27 electrons with spin and two valleys in a two-dimensional parabolic dot

N = 27 electrons with spin and two valleys have H = Σ½(pᵢ² + rᵢ²) + ΣV(rᵢⱼ) on ℝ², in oscillator units, with V = 0.25/r for each of 351 pair distances r. E is the ground-state energy.

Bounds are rounded outwards (lower ones down, upper ones up), and the constants in the Onsager bound in the safe direction. Gaps come from the printed numbers.

Filling shells gives 4 × 1 + 8 × 2 + 12 × 3 + 3 × 4 = 68 for V = 0, of which 67 is internal. Keeping fractions x of the internal kinetic energy and y of the trap leaves 67√(xy).

Tangent: convexity in r² gives 1/r ≥ 3/(2 × 2.6) − r²/(2 × 2.6³). Over 351 pairs that uses 27 × 0.25/2.6³ = 0.38405 of the trap, so E ≥ 1 + 67√0.61595 + 131.625/2.6, at least 104.20.

Pairs: give them 0.1 of the kinetic energy and 0.47 of the trap, as 0.2p²/27 + 0.47r²/54 + 0.25/r each. Its levels are certified to be at least 0.1681 if even and 0.1694 if odd, and the Young diagram [4⁶,3] allows the most even pairs, (351 − 39)/2 = 156. So E ≥ 1 + 67√(0.9 × 0.53) + 156 × 0.1681 + 195 × 0.1694 ≥ 106.53. Giving them everything, as Hall and Post do, yields 96.98.

Onsager: centre a countercharge 27 on the centre of mass, ρ = 0, with surface density ∝ √(3.3² − ρ²). In the plane its potential is at least 20.25π(1 − ρ²/21.78)/3.3, and its self-energy is 218.7π/3.3. Spreading each electron on a sphere of radius 3.3/√81 costs at most √81/3.3. As field energy is positive, ΣV + 0.442561 × ½Σρᵢ² ≥ 0.25 × (312.3028 − 73.6364) up to rounding, so E ≥ 1 + 67√0.557439 + 59.6666, at least 110.69.

From above, average the C(16, 3) determinants of least quanta at internal frequency Ω. By relative quanta q, with 1/r in units of √(πΩ/2):
q | pairs | ⟨1/r⟩ | product
0 | 4719/64 | 1 | 73.734
1 | 1005/8 | 1/2 | 62.813
2 | 3951/64 | 1/2 | 30.867
3 | 507/8 | 3/8 | 23.766
4 | 1197/64 | 3/8 | 7.014
5 | 15/2 | 5/16 | 2.344
6 | 21/64 | 5/16 | 0.103
The sum is 200.641, so the energy is 1 + 33.5(Ω + 1/Ω) + 62.867√Ω, and Ω = 0.68 gives E ≤ 124.89.

Relative to the shift 124.89 − 68, the gaps are 36% for the tangent, 32% for pairs and 25% for Onsager, so 110.69 ≤ E ≤ 124.89.

For other N:
N | free | tangent point | tangent bound | radius | Onsager | Ω | upper
13 | 23 | 2.1 | 32.65 | 2.8 | 32.83 | 0.73 | 38.38
26 | 64 | 2.55 | 97.91 | 3.25 | 103.73 | 0.69 | 117.28
28 | 72 | 2.6 | 110.59 | 3.35 | 117.75 | 0.68 | 132.62
54 | 190 | 3.1 | 313.86 | 3.9 | 349.90 | 0.64 | 383.73